A lower bound from an effective Hamiltonian: 8 electrons in 6 orbitals of nitrosamine with its H4–N1–N2–O dihedral at 180°

Nitrosamine (H₂N₂O, SMILES NN=O, with its heavy atoms numbered from the left), turned about its N1–N2 bond so that the dihedral H4–N1–N2–O is 180° (from 0°). Bond lengths in Å: N1–N2 1.31; N2–O 1.22. We keep 8 electrons in 6 localized RHF/cc-pVDZ orbitals, and freeze the other 16. Filled in the mean field: 1 = σ(N1–N2), 2 = sp(N2), 3 = π(N2–O), 4 = p(N1). Empty: 5 = π*(N1–N2–O), 6 = σ*(N1–N2).
H = Σ h_pq E_pq + ½ Σ (pq|rs) (E_pq E_rs − δ_qr E_ps), where E_pq = a†_p↑ a_q↑ + a†_p↓ a_q↓. It is defined by these rounded integrals, in millihartree, with h_pq = h_qp and (pq|rs) = (qp|rs) = (rs|pq). Any others are small, and are set to zero.
h11 = −4790, h22 = −4004, h33 = −3326, h44 = −3464, h55 = −3467, h66 = −3565, h12 = −199, h16 = 231, h26 = 105, h34 = −252, h35 = 476, h45 = 146
(11|11) = 844, (11|22) = 519, (11|33) = 386, (11|44) = 570, (11|55) = 515, (11|66) = 751, (22|22) = 807, (22|33) = 423, (22|44) = 352, (22|55) = 554, (22|66) = 551, (33|33) = 609, (33|44) = 296, (33|55) = 521, (33|66) = 401, (44|44) = 596, (44|55) = 393, (44|66) = 545, (55|55) = 573, (55|66) = 532, (66|66) = 733
(12|12) = 23, (13|13) = 9, (14|14) = 54, (15|15) = 21, (16|16) = 186, (23|23) = 21, (24|24) = 8, (25|25) = 61, (26|26) = 41, (34|34) = 16, (35|35) = 152, (36|36) = 9, (45|45) = 75, (46|46) = 29, (56|56) = 30
(11|12) = 16, (11|16) = −3, (11|26) = −53, (11|34) = 40, (11|35) = −111, (11|45) = 11, (22|12) = 25, (22|16) = −136, (22|26) = 14, (22|34) = 51, (22|35) = −137, (22|45) = −85, (33|12) = −5, (33|16) = −76, (33|26) = 18, (33|34) = −11, (33|35) = 82, (33|45) = −82, (44|16) = 95, (44|26) = −39, (44|34) = 6, (44|35) = −61, (44|45) = 93, (55|12) = 11, (55|16) = −92, (55|26) = −2, (55|34) = 24, (55|35) = −45, (55|45) = −68, (66|12) = 9, (66|16) = −19, (66|26) = −34, (66|34) = 35, (66|35) = −111, (66|45) = 7
(12|16) = −19, (12|26) = −23, (12|34) = 5, (12|35) = −11, (12|45) = −9, (13|14) = 13, (13|15) = −12, (13|23) = 6, (13|24) = 4, (13|25) = −11, (13|36) = −8, (13|46) = −4, (13|56) = 14, (14|15) = −8, (14|23) = 10, (14|24) = 4, (14|25) = −20, (14|36) = −11, (14|46) = 24, (14|56) = 29, (15|23) = −9, (15|24) = −8, (15|25) = 17, (15|36) = 11, (15|46) = 15, (15|56) = −18, (16|26) = −14, (16|34) = −24, (16|35) = 38, (16|45) = 88, (23|24) = 12, (23|25) = −35, (23|36) = −4, (23|46) = −3, (23|56) = 9, (24|25) = −20, (24|36) = −3, (24|46) = −5, (24|56) = 6, (25|36) = 8, (25|46) = 4, (25|56) = −19, (26|34) = −3, (26|35) = 8, (26|45) = −11, (34|35) = −45, (34|45) = −13, (35|45) = 3, (36|46) = 3, (36|56) = −14, (46|56) = 3

The aim is a lower bound on the lowest singlet level of one symmetry from a small matrix. The search is for the few configurations that have to be treated exactly. The exact low levels and their states were computed first, by diagonalization. No proof relies on them, but they were used to pose the problem, and help to choose the symmetry, where to start, which bounds to try or keep and when to stop. A ket such as |222ud0⟩ is the normalized, spin-adapted configuration with those occupations n1, n2, …, where u and d are single electrons that raise and lower the running spin by ½ (Condon–Shortley phases, creators in orbital order). Numbers are shown rounded, so 0.00 need not be exactly zero, and bounds are rounded outwards. Any number whose inputs aren't all shown comes from unrounded values, and a list of the lowest or largest may stop within a tie.

Setting up
Every term of H conserves the parity of n3 + n4 + n5. E₁ ≤ E₂ ≤ … are the levels of H on the 57 singlet configurations of 8 electrons with n3 + n4 + n5 even.
Measure energies from ⟨222200|H|222200⟩ = −18390. The mean field of |222200⟩, F_pq = h_pq + Σ_r n_r [(pq|rr) − ½(pr|rq)], has F11 = −1082, F22 = −661, F33 = −553, F44 = −510, F55 = 190, F66 = 666, F12 = −178 and F34 = −100, with the rest at most 1 in size.
The lowest diagonal energies:
  |222200⟩ at 0
  ⟨222ud0|H|222ud0⟩ = F55 − F44 − (44|55) + 2(45|45) = 190 + 510 − 393 + 2·75 = 457 (p(N1) → π*)
  ⟨22u2d0|H|22u2d0⟩ = F55 − F33 − (33|55) + 2(35|35) = 190 + 553 − 521 + 2·152 = 526 (π → π*)
  |22ud20⟩ at 727

Round 1
Gershgorin's theorem, with positive weights w, comes from a square (w_g c_f ± w_f c_g)² in the amplitudes of each two coupled configurations. Outside a chosen model space, it puts H above the diagonal matrix G_f = H_ff − R_f/w_f, with R_f = Σ |H_fg| w_g over the others outside. If the model space has m configurations, then by min-max level m + 1 is at least the lowest row G_f.
Take |222200⟩ as the model space. To reach a target t, start at w = 1 and keep raising each weight to the first whole number above R_f/(H_ff − t).
Take the target t = −180, the best for the fold below of ten that were tried, each raised by bisection as far as limited weights allow. Six rows fall short, the worst needing 1647/637 = 2.6 for |222ud0⟩, 1150/706 = 1.6 for |22u2d0⟩ and 1284/907 = 1.4 for |22ud20⟩. The weights settle at 7 for |222ud0⟩; 4 for |22u2d0⟩, |22ud20⟩ and |222020⟩; 2 to 3 for 22 more; 1 elsewhere. For example:
  |222ud0⟩: 457 − (228·4 to |222020⟩ + 176·3 to |u22udd⟩ + 3012 to 26 others)/7 = −179
Let i and j run over a model space, and on the span of the other configurations let H be at least a diagonal matrix with entries b_f > e. Completing the square in their amplitudes folds them into the effective Hamiltonian M_ij = H_ij − Σ_f H_if H_fj/(b_f − e) (Löwdin's partitioning). As H − e has no more negative eigenvalues than M − e, and M falls as e rises, level k is at least the lesser of e and M's k-th eigenvalue.
Fold into |222200⟩, with b_f = G_f and e = −261. This e is a round value near the best one, which was found numerically. The largest terms:
  |222020⟩: coupling 75; H_ff = 1147, b_f − e = 147
  |220220⟩: coupling 152; H_ff = 888, b_f − e = 398
  |u22udd⟩: coupling 126; H_ff = 1728.5, b_f − e = 207
  |022202⟩: coupling 186; H_ff = 2441, b_f − e = 1024
Then:
  M11 = 0 − 126²/207 − 152²/398 − 75²/147 − … = −262.01
So E₁ ≥ −262.1.
A configuration with the coupling v to M's eigenvector costs the bound v²/(b_f − e), against a second-order estimate of v²/(H_ff − e). Moving it into the model space should save about the difference, but moving in a low configuration may instead raise every b_f.
Candidates:
  |222ud0⟩: H_ff = 457, v = 0, cost 0, estimate 0
  |22u2d0⟩: H_ff = 526, v = 0, cost 0, estimate 0
  |220220⟩: H_ff = 888, v = 152, cost 58, estimate 20
  |u22udd⟩: H_ff = 1728.5, v = 126, cost 77, estimate 8.0
Moving in each one, with a new scan of the targets for each:
  |222ud0⟩, with t = 120: E₁ ≥ −205
  |22u2d0⟩, with t = −130: E₁ ≥ −247
  |220220⟩, with t = −160: E₁ ≥ −216
  |u22udd⟩, with t = 0.3 H_ff − 230: E₁ ≥ −215

Round 2
Take |222200⟩ and |222ud0⟩ as the model space.
Take the target t = 120. 11 rows fall short, the worst needing 1068/406 = 2.6 for |22u2d0⟩, 1255/607 = 2.1 for |22ud20⟩ and 1180/738 = 1.6 for |2u220d⟩. The weights settle at 8 for |22u2d0⟩; 7 for |22ud20⟩; 5 for |222020⟩; 2 to 4 for 36 more; 1 elsewhere. For example:
  |22u2d0⟩: 526 − (180·4 to |220220⟩ + 59·7 to |22ud20⟩ + 2105 to 26 others)/8 = 121
Fold into |222200⟩ and |222ud0⟩, with b_f = G_f and e = −205. The largest terms:
  |222020⟩: couplings 75, −228; H_ff = 1147, b_f − e = 481
  |220220⟩: couplings 152, 64; H_ff = 888, b_f − e = 343
  |u22udd⟩: couplings 126, −176; H_ff = 1728.5, b_f − e = 572
  |u22dud⟩: couplings −103, 161; H_ff = 1585.5, b_f − e = 448
  |u2202d⟩: couplings 0, 161; H_ff = 2566, b_f − e = 459
Then:
  M11 = 0 − 152²/343 − 126²/572 − 103²/448 − … = −181.5
  M22 = 457 − 228²/481 − 161²/448 − 161²/459 − … = 53.9
  M12 = 0 + 126·176/572 + 103·161/448 + 75·228/481 + … = 76.7
M's lower triangle:
  |222200⟩: −181.5
  |222ud0⟩: 76.7, 53.9
Its eigenvalues are −204.3 and 76.7. So E₁ ≥ −205.
The eigenvector for E₁ is (0.96, −0.28). Candidates:
  |22u2d0⟩: H_ff = 526, v = −23.4, cost 1.7, estimate 0.75
  |22ud20⟩: H_ff = 727, v = 4.2, cost 0.048, estimate 0.019
  |220220⟩: H_ff = 888, v = 128, cost 47, estimate 15
  |u22udd⟩: H_ff = 1728.5, v = 171, cost 51, estimate 15
  |u22dud⟩: H_ff = 1585.5, v = −145, cost 47, estimate 12
Moving in each pair, with a new scan of the targets for each:
  |22u2d0⟩ and |22ud20⟩, with t = 340: E₁ ≥ −165
  |22u2d0⟩ and |220220⟩, with t = 250: E₁ ≥ −158
  |22u2d0⟩ and |u22udd⟩, with t = 0.2 H_ff + 150: E₁ ≥ −151
  |22u2d0⟩ and |u22dud⟩, with t = 20: E₁ ≥ −147
  |22ud20⟩ and |220220⟩, with t = 0.3 H_ff − 20: E₁ ≥ −164
  |22ud20⟩ and |u22udd⟩, with t = 220: E₁ ≥ −147
  |22ud20⟩ and |u22dud⟩, with t = 0.3 H_ff − 10: E₁ ≥ −165
  |220220⟩ and |u22udd⟩, with t = 0.4 H_ff − 160: E₁ ≥ −126
  |220220⟩ and |u22dud⟩, with t = 190: E₁ ≥ −128
  |u22udd⟩ and |u22dud⟩, with t = 0.3 H_ff − 40: E₁ ≥ −149

Round 3
Take |222200⟩, |222ud0⟩, |220220⟩ and |u22udd⟩ as the model space.
Take the target t = 0.4 H_ff − 160. 21 rows fall short, the worst needing 864/476 = 1.8 for |22u2d0⟩, 1146/596 = 1.9 for |22ud20⟩ and 1179/675 = 1.7 for |2u220d⟩. The weights settle at 36 for |22ud20⟩; 31 for |22u2d0⟩; 29 for |2u220d⟩; 27 for |222020⟩; 24 for |2u2dud⟩ and |2ud2ud⟩; 23 for |2uu2dd⟩; 5 to 22 for 46 more. For example:
  |22ud20⟩: 727 − (235·22 to |u2ud2d⟩ + 186·13 to |02ud22⟩ + 13763 to 25 others)/36 = 134
Fold into |222200⟩, |222ud0⟩, |220220⟩ and |u22udd⟩, with b_f = 0.4 H_ff − 160 and e = −126. The largest terms:
  |222020⟩: couplings 75, −228, 16, 152; H_ff = 1147, b_f − e = 425
  |22u2d0⟩: couplings 0, 82, −180, 24; H_ff = 526, b_f − e = 176
  |2u2udd⟩: couplings −26, 61, 0, 158.5; H_ff = 1139, b_f − e = 422
  |u22dud⟩: couplings −103, 161, 0, −183; H_ff = 1585.5, b_f − e = 600
  |u2202d⟩: couplings 0, 161, 0, −202; H_ff = 2566, b_f − e = 992
  |022ud2⟩: couplings 0, 186, 0, −247; H_ff = 2948, b_f − e = 1145
Then:
  M11 = 0 − 186²/942 − 103²/600 − 75²/425 − … = −94.2
  M22 = 457 − 228²/425 − 161²/600 − 147²/514 − … = 126.7
  M33 = 888 − 180²/176 − 186²/1294 − 62²/257 − … = 644.5
  M44 = 1728.5 − 158.5²/422 − 183²/600 − 152²/425 − … = 1387.5
  M24 = −176.4 + 228·152/425 + 161·183/600 + 186·247/1145 + … = −8.9
M's lower triangle:
  |222200⟩: −94.2
  |222ud0⟩: 60.7, 126.7
  |220220⟩: 138.4, 142.0, 644.5
  |u22udd⟩: 43.2, −8.9, 1.3, 1387.5
Its eigenvalues are −125.8, 93.0, 708.55 and 1388.8. So E₁ ≥ −126.

A trial state for E₁
Let ψ be the normalized lowest state in a trial space of selected configurations, with the mean μ (an upper bound), the residual r = (H − μ)ψ and the variance σ² = |r|². Select |222200⟩, |222ud0⟩, |220220⟩ and |u22udd⟩. Then μ = −34.1 and σ² = 55700. Here ψ = 0.98|222200⟩ − 0.16|220220⟩ − 0.07|u22udd⟩ + ….
The largest |r| are 172 on |022202⟩, 89 on |u22dud⟩ and 61 on |222020⟩. Totals above each cut:
  above 100: one configuration, gain 12, share 53%
  above 50: four configurations, gain 23, share 80%
  above 30: nine configurations, gain 27, share 93%
  above 20: 13 configurations, gain 30, share 97%
Here the gains are second-order estimates, and the shares are parts of |r|². Add all above 30, and then any whose new residuals are above it, which takes the trial space from four to 15 configurations. Then μ = −62.46 and σ² = 3480.

Result
So E₁ lies in [−126, −62.4], a window of 63.6. Diagonalization gives E₁ = −65.3 and E₂ = 262 (computed).

A second case: 7 electrons in a doublet, with the same Hamiltonian

The aim is a lower bound on the lowest doublet level of one symmetry from a small matrix. The search is for the few configurations that have to be treated exactly. Again the exact levels and states were used to pose the problem, and help to choose the symmetry, where to start, which bounds to try or keep and when to stop.

Setting up
Every term of H conserves the parity of n3 + n4 + n5. E₁ ≤ E₂ ≤ … are the levels of H on the 105 doublet configurations of 7 electrons with n3 + n4 + n5 odd.
Measure energies from ⟨222u00|H|222u00⟩ = −17880. The mean field of |222u00⟩ has F11 = −1625, F22 = −1009, F33 = −841, F44 = −808, F55 = −165.5, F66 = 135.5, F12 = −176, F16 = −82, F26 = 35.5, F34 = −103, F35 = 54.5 and F45 = −46.5.
The lowest diagonal energies:
  |222u00⟩ at 0
  ⟨22u200|H|22u200⟩ = F44 − F33 + ½(44|44) − (33|44) + ½(34|34) = −808 + 841 + ½·596 − 296 + ½·16 = 43 (π → p(N1))
  ⟨22udu0|H|22udu0⟩ = F55 − F33 − (33|55) + 1.5(34|34) + ½(35|35) = −165.5 + 841 − 521 + 1.5·16 + ½·152 = 254.5 (π → π*)
  |22uud0⟩ at 449.5, |2202u0⟩ at 505, |2220u0⟩ at 585

Round 1
Take |222u00⟩ as the model space.
Take the target t = 0.2 H_ff − 510, the best for the fold below of ten that were tried, each raised by bisection as far as limited weights allow. 28 rows fall short, the worst needing 1417/544 = 2.6 for |22u200⟩, 1709/714 = 2.4 for |22udu0⟩ and 1701/870 = 2.0 for |22uud0⟩. The weights settle at 39 for |22u200⟩; 37 for |22udu0⟩; 27 for |22uud0⟩; 24 for |22u020⟩; 21 for |2220u0⟩; 17 for |2202u0⟩ and |u2udud⟩; 2 to 16 for 97 more. For example:
  |22u200⟩: 43 − (90·37 to |22udu0⟩ + 75·24 to |22u020⟩ + 15869 to 37 others)/39 = −495
Fold into |222u00⟩, with b_f = 0.2 H_ff − 510 and e = −568. This e is a round value near the best one, which was found numerically. The largest terms:
  |2220u0⟩: coupling −93; H_ff = 585, b_f − e = 175
  |22u200⟩: coupling 100; H_ff = 43, b_f − e = 67
  |220u20⟩: coupling 152; H_ff = 753, b_f − e = 209
  |022u02⟩: coupling 186; H_ff = 2466, b_f − e = 551
Then:
  M11 = 0 − 100²/67 − 152²/209 − 186²/551 − … = −570.7
So E₁ ≥ −570.7.
Candidates:
  |22u200⟩: H_ff = 43, v = 100, cost 150, estimate 16
  |22udu0⟩: H_ff = 254.5, v = −52, cost 25, estimate 3.3
  |220u20⟩: H_ff = 753, v = 152, cost 111, estimate 17
Moving in each one, with a new scan of the targets for each:
  |22u200⟩, with t = 0.2 H_ff − 430: E₁ ≥ −494
  |22udu0⟩, with t = 0.2 H_ff − 420: E₁ ≥ −494
  |220u20⟩, with t = 0.2 H_ff − 500: E₁ ≥ −551

Round 2
Take |222u00⟩ and |22udu0⟩ as the model space.
Take the target t = 0.2 H_ff − 420. 33 rows fall short, the worst needing 1327/454 = 2.9 for |22u200⟩, 1634/780 = 2.1 for |22uud0⟩ and 1499/888 = 1.7 for |2220u0⟩. The weights settle at 39 for |22u200⟩; 27 for |22uud0⟩; 21 for |22u020⟩; 18 for |2220u0⟩; 16 for |2uu20d⟩; 3 to 15 for 98 more. For example:
  |22u200⟩: 43 − (186·9 to |02u202⟩ + 75·21 to |22u020⟩ + 14399 to 36 others)/39 = −410
Fold into |222u00⟩ and |22udu0⟩, with b_f = 0.2 H_ff − 420 and e = −494. The largest terms:
  |2220u0⟩: couplings −93, −118; H_ff = 585, b_f − e = 191
  |22u200⟩: couplings 100, −90; H_ff = 43, b_f − e = 83
  |2202u0⟩: couplings 45, −94; H_ff = 505, b_f − e = 175
  |220u20⟩: couplings 152, 65; H_ff = 753, b_f − e = 225
  |022u02⟩: couplings 186, 0; H_ff = 2466, b_f − e = 567
Then:
  M11 = 0 − 100²/83 − 152²/225 − 186²/567 − … = −492.4
  M22 = 254.5 − 90²/83 − 118²/191 − 120²/249 − … = −242.4
  M12 = −52.3 + 100·90/83 − 93·118/191 − 152·65/225 + … = 8.7
M's lower triangle:
  |222u00⟩: −492.4
  |22udu0⟩: 8.7, −242.4
Its eigenvalues are −492.7 and −242.1. So E₁ ≥ −494.
The eigenvector for E₁ is (1.00, −0.03). Candidates:
  |22u200⟩: H_ff = 43, v = 103, cost 129, estimate 20
  |22uud0⟩: H_ff = 449.5, v = −61.07, cost 23, estimate 3.95
  |220u20⟩: H_ff = 753, v = 150, cost 100, estimate 18
  |022u02⟩: H_ff = 2466, v = 186, cost 61, estimate 12
Moving in each pair, with a new scan of the targets for each:
  |22u200⟩ and |22uud0⟩, with t = −170: E₁ ≥ −405
  |22u200⟩ and |220u20⟩, with t = −240: E₁ ≥ −407
  |22u200⟩ and |022u02⟩, with t = −250: E₁ ≥ −410
  |22uud0⟩ and |220u20⟩, with t = 0.2 H_ff − 360: E₁ ≥ −443
  |22uud0⟩ and |022u02⟩, with t = 0.2 H_ff − 360: E₁ ≥ −449
  |220u20⟩ and |022u02⟩, with t = 0.2 H_ff − 410: E₁ ≥ −466

Round 3
Take |222u00⟩, |22udu0⟩, |22u200⟩ and |22uud0⟩ as the model space.
Take the target t = −170. 28 rows fall short, the worst needing 1483/755 = 2.0 for |2220u0⟩, 1249/796 = 1.6 for |2u2d0u⟩ and 1568/932 = 1.7 for |2022u0⟩. The weights settle at 7 for |2220u0⟩; 6 for |2u2d0u⟩, |2uudud⟩, |22u020⟩, |2ud20u⟩ and |2uu20d⟩; 2 to 5 for 87 more; 1 elsewhere. For example:
  |2220u0⟩: 585 − (315·4 to |u220ud⟩ + 156·3 to |u220du⟩ + 3446 to 30 others)/7 = −154
Fold into |222u00⟩, |22udu0⟩, |22u200⟩ and |22uud0⟩, with b_f = G_f and e = −405. The largest terms:
  |2220u0⟩: couplings −93, −118, 13, −3.7; H_ff = 585, b_f − e = 251
  |22u020⟩: couplings −3, 120, 75, −97; H_ff = 876, b_f − e = 396
  |220u20⟩: couplings 152, 65, −3, 81; H_ff = 753, b_f − e = 291
  |u2udud⟩: couplings 13.5, 125, 95.5, −41; H_ff = 1501, b_f − e = 356
  |u2u02d⟩: couplings 0, 63, 0, −124.5; H_ff = 2191.5, b_f − e = 264
  |02udu2⟩: couplings 0, 186, 0, 0; H_ff = 2715.5, b_f − e = 543
Then:
  M11 = 0 − 152²/291 − 186²/708 − 93²/251 − … = −278.3
  M22 = 254.5 − 186²/543 − 118²/251 − 125²/356 − … = −55.9
  M33 = 43 − 186²/776 − 95.5²/356 − 82²/319 − … = −162.5
  M44 = 449.5 − 124.5²/264 − 186²/897 − 97²/396 − … = 191.0
  M14 = −58.8 − 152·81/291 − 86·43/301 − 83·33/366 + … = −137.5
M's lower triangle:
  |222u00⟩: −278.3
  |22udu0⟩: −115.55, −55.9
  |22u200⟩: 129.2, −131.73, −162.55
  |22uud0⟩: −137.5, 129.5, 78.7, 191.0
Its eigenvalues are −404.3, −256.2, 55.05 and 299.8. So E₁ ≥ −405.

A trial state for E₁
Select |222u00⟩, |22udu0⟩, |22u200⟩ and |22uud0⟩. Then μ = −93.0 and σ² = 126000. Here ψ = 0.74|222u00⟩ − 0.65|22u200⟩ + 0.14|22uud0⟩ − 0.08|22udu0⟩.
The largest |r| are 138 on |022u02⟩, 121 on |220u20⟩ and 121 on |02u202⟩. Totals above each cut:
  above 100: four configurations, gain 37, share 48%
  above 50: 12 configurations, gain 84, share 88%
  above 30: 19 configurations, gain 91, share 94%
Add all above 50, which takes the trial space from four to 16 configurations. Then μ = −168.47 and σ² = 19000.

Result
So E₁ lies in [−405, −168.4], a window of 236.6. Diagonalization gives E₁ = −180.8 and E₂ = −35 (computed).